What does it cost to align the spins of Mo¹⁰⁺?

Mo¹⁰⁺ (germanium-like molybdenum) has 32 electrons and a fixed nucleus, with H = Σᵢ(−½∇ᵢ² − 42/rᵢ) + W (continuum, nonrelativistic, atomic units), where W sums 1/rᵢⱼ over 496 pairs. Bound the lowest energy E(S) at total spin S = 0, 2, 5, 7, 10, 11, 12, 15 and 16, and compare it with the ground state's, E₀.

Bounds, including those on the percentage cost of full polarization, are rounded outwards (lower ones down, upper ones up). Gaps and percentages come from the printed numbers.

The Hartree–Fock determinant [Ar] 3d¹⁰ 4s² 4p² ³P gives E₀ ≤ −3945. A multiplet of spin S or more has a component with 16 + S electrons up and 16 − S down, which fill levels separately. Without W, shell n holds n² of each at −882/n²:

S | up, by shell | down, by shell | Σ 1/(2n²) | E(S) ≥
0 | 1 + 4 + 9 + 2 | 1 + 4 + 9 + 2 | 25/8 | −5513
2 | 1 + 4 + 9 + 4 | 1 + 4 + 9 | 25/8 | −5513
5 | 1 + 4 + 9 + 7 | 1 + 4 + 6 | 293/96 | −5384
7 | 1 + 4 + 9 + 9 | 1 + 4 + 4 | 865/288 | −5299
10 | 1 + 4 + 9 + 12 | 1 + 4 + 1 | 211/72 | −5170
11 | 1 + 4 + 9 + 13 | 1 + 4 | 93/32 | −5127
12 | 1 + 4 + 9 + 14 | 1 + 3 | 45/16 | −4962
15 | 1 + 4 + 9 + 16 + 1 | 1 | 63/25 | −4446
16 | 1 + 4 + 9 + 16 + 2 | 0 | 51/25 | −3599

This already excludes S = 16 for the ground state. Smearing the 32 electrons to Gaussians of width s lowers their repulsion, and their difference from a screening charge (charges q shaped like exp(−r²/a²)) has a positive Coulomb energy. Dropping that square gives Onsager's inequality W ≥ Σᵢu(rᵢ) − D, with u(r) = maxₛ[Σq erf(r/√(a² + s²))/r − 1/(√(2π)s)] and D = ΣΣqq′/√(π(a² + a′²)). That leaves independent electrons, whose lowest levels we add up. In −½∇² − 42/r + u with no condition on the spin, (q, a) = (1.8, 0.036), (6.3, 0.11), (16.5, 0.32), (7.3, 0.77) gives D ≤ 1357.09 and, per electron, the lower bounds 1s² −730.87, 2s² −110.25, 2p⁶ −103.12, 3s² −25.57, 3p⁶ −22.67, 3d¹⁰ −17.17, 4s² −9.05, 4p² −8.06, so E₀ ≥ −2694.04 − 1357.09 ≥ −4052.

Refitting the screening for each S, and taking a determinant of that spin, brackets each excitation energy:

S | determinant | E(S) ≤ | E(S) ≥ | E(S) − E₀
0 | [Ar] 3d¹⁰ 4s² 4p² | −3945 | −4052 | 0 to 107
2 | [Ar] 3d¹⁰ 4s 4p³ | −3944 | −4051 | 0 to 108
5 | [Ar] 3d⁷ 4s 4p³ 4d³ | −3914 | −4015 | 0 to 138
7 | [Ar] 3d⁵ 4s 4p³ 4d⁵ | −3891 | −3989 | 0 to 161
10 | [Ne] 3s² 3p³ 3d⁵ 4s 4p³ 4d⁵ 4f³ | −3831 | −3923 | 22 to 221
11 | [Ne] 3s 3p³ 3d⁵ 4s 4p³ 4d⁵ 4f⁴ | −3808 | −3897 | 48 to 244
12 | 1s² 2s² 2p⁵ 3s 3p³ 3d⁵ 4s 4p³ 4d⁵ 4f⁵ | −3704 | −3788 | 157 to 348
15 | 1s² 2s 2p³ 3s 3p³ 3d⁵ 4s 4p³ 4d⁵ 4f⁷ 5s | −3365 | −3431 | 514 to 687
16 | 1s 2s 2p³ 3s 3p³ 3d⁵ 4s 4p³ 4d⁵ 4f⁷ 5s 5p | −2611 | −2661 | 1284 to 1441

Here are the certificates for four of these rows. For S = 7, (q, a) = (1.8, 0.036), (6.4, 0.11), (12.2, 0.3), (11.5, 0.82) and D ≤ 1226.93 (the unrounded sum of self-energies near 35.9, 149, 198, 64.3 and cross terms near 112, 82.0, 28.5, 276, 100, 181). For S = 10, (q, a) = (1.8, 0.036), (6.3, 0.11), (9.7, 0.28), (14.1, 0.8) and D ≤ 1164.58 (the unrounded sum of self-energies near 35.9, 144, 134, 99.1 and cross terms near 111, 69.8, 35.8, 229, 124, 182). For S = 12, (q, a) = (1.8, 0.036), (5.5, 0.11), (8.6, 0.27), (15.9, 0.77) and D ≤ 1087.44 (the unrounded sum of self-energies near 35.9, 110, 109, 131 and cross terms near 96.5, 64.1, 41.9, 183, 127, 189). For S = 16, (q, a) = (2, 0.061), (6.3, 0.18), (12.1, 0.47), (11.4, 0.92) and D ≤ 863.11 (the unrounded sum of self-energies near 26.2, 88.0, 124, 56.4 and cross terms near 74.8, 57.6, 27.9, 171, 86.4, 151). Lower bounds on the filled levels:

subshell | S = 7 | S = 10 | S = 12 | S = 16
1s | 1↑ 1↓ −737.03 | 1↑ 1↓ −740.71 | 1↑ 1↓ −748.05 | 1↑ −782.87
2s | 1↑ 1↓ −116.17 | 1↑ 1↓ −119.36 | 1↑ 1↓ −123.94 | 1↑ −139.53
2p | 3↑ 3↓ −109.13 | 3↑ 3↓ −112.43 | 3↑ 2↓ −117.53 | 3↑ −135.72
3s | 1↑ 1↓ −29.40 | 1↑ 1↓ −31.28 | 1↑ −33.06 | 1↑ −38.22
3p | 3↑ 3↓ −26.59 | 3↑ −28.54 | 3↑ −30.44 | 3↑ −36.18
3d | 5↑ −21.42 | 5↑ −23.58 | 5↑ −25.74 | 5↑ −32.12
4s | 1↑ −10.23 | 1↑ −10.78 | 1↑ −11.27 | 1↑ −12.79
4p | 3↑ −9.19 | 3↑ −9.73 | 3↑ −10.22 | 3↑ −11.82
4d | 5↑ −7.38 | 5↑ −7.90 | 5↑ −8.40 | 5↑ −9.96
4f | empty | 3↑ −5.83 | 5↑ −6.21 | 7↑ −7.37
5s | empty | empty | empty | 1↑ −5.75
5p | empty | empty | empty | 1↑ −5.34

So E(7) ≥ −2761.32 − 1226.93 ≥ −3989, E(10) ≥ −2757.76 − 1164.58 ≥ −3923, E(12) ≥ −2699.69 − 1087.44 ≥ −3788 and E(16) ≥ −1797.65 − 863.11 ≥ −2661. As −3923 > −3945, every ground state of Mo¹⁰⁺ has S ≤ 9. S = 7 is not excluded: its determinant is 54 above the best one, but its gap is 98. Between neighbouring rows the bounds prove E(11) < E(12), E(12) < E(15) and E(15) < E(16).

Each gap, split by evaluating the steps in the determinant, against its exchange energy X (uncertified):

S | gap | smearing loss | dropped square | the rest | X | gap/X
0 | 107 | 47 | 58 | 2 | 114 | 0.94
2 | 107 | 46 | 58 | 3 | 115 | 0.93
5 | 101 | 44 | 55 | 2 | 111 | 0.91
7 | 98 | 43 | 54 | 1 | 110 | 0.89
10 | 92 | 39 | 51 | 2 | 109 | 0.84
11 | 89 | 38 | 49 | 2 | 109 | 0.82
12 | 84 | 36 | 46 | 2 | 106 | 0.79
15 | 66 | 27 | 37 | 2 | 100 | 0.66
16 | 50 | 18 | 31 | 1 | 90.6 | 0.55

From S = 0 to 16 the antiparallel pairs, which no Fermi hole keeps apart, go from 256 to 0, and the smearing loss from 41% to 20% of X. Full polarization costs between 32.5% and 35.6% of the total binding energy.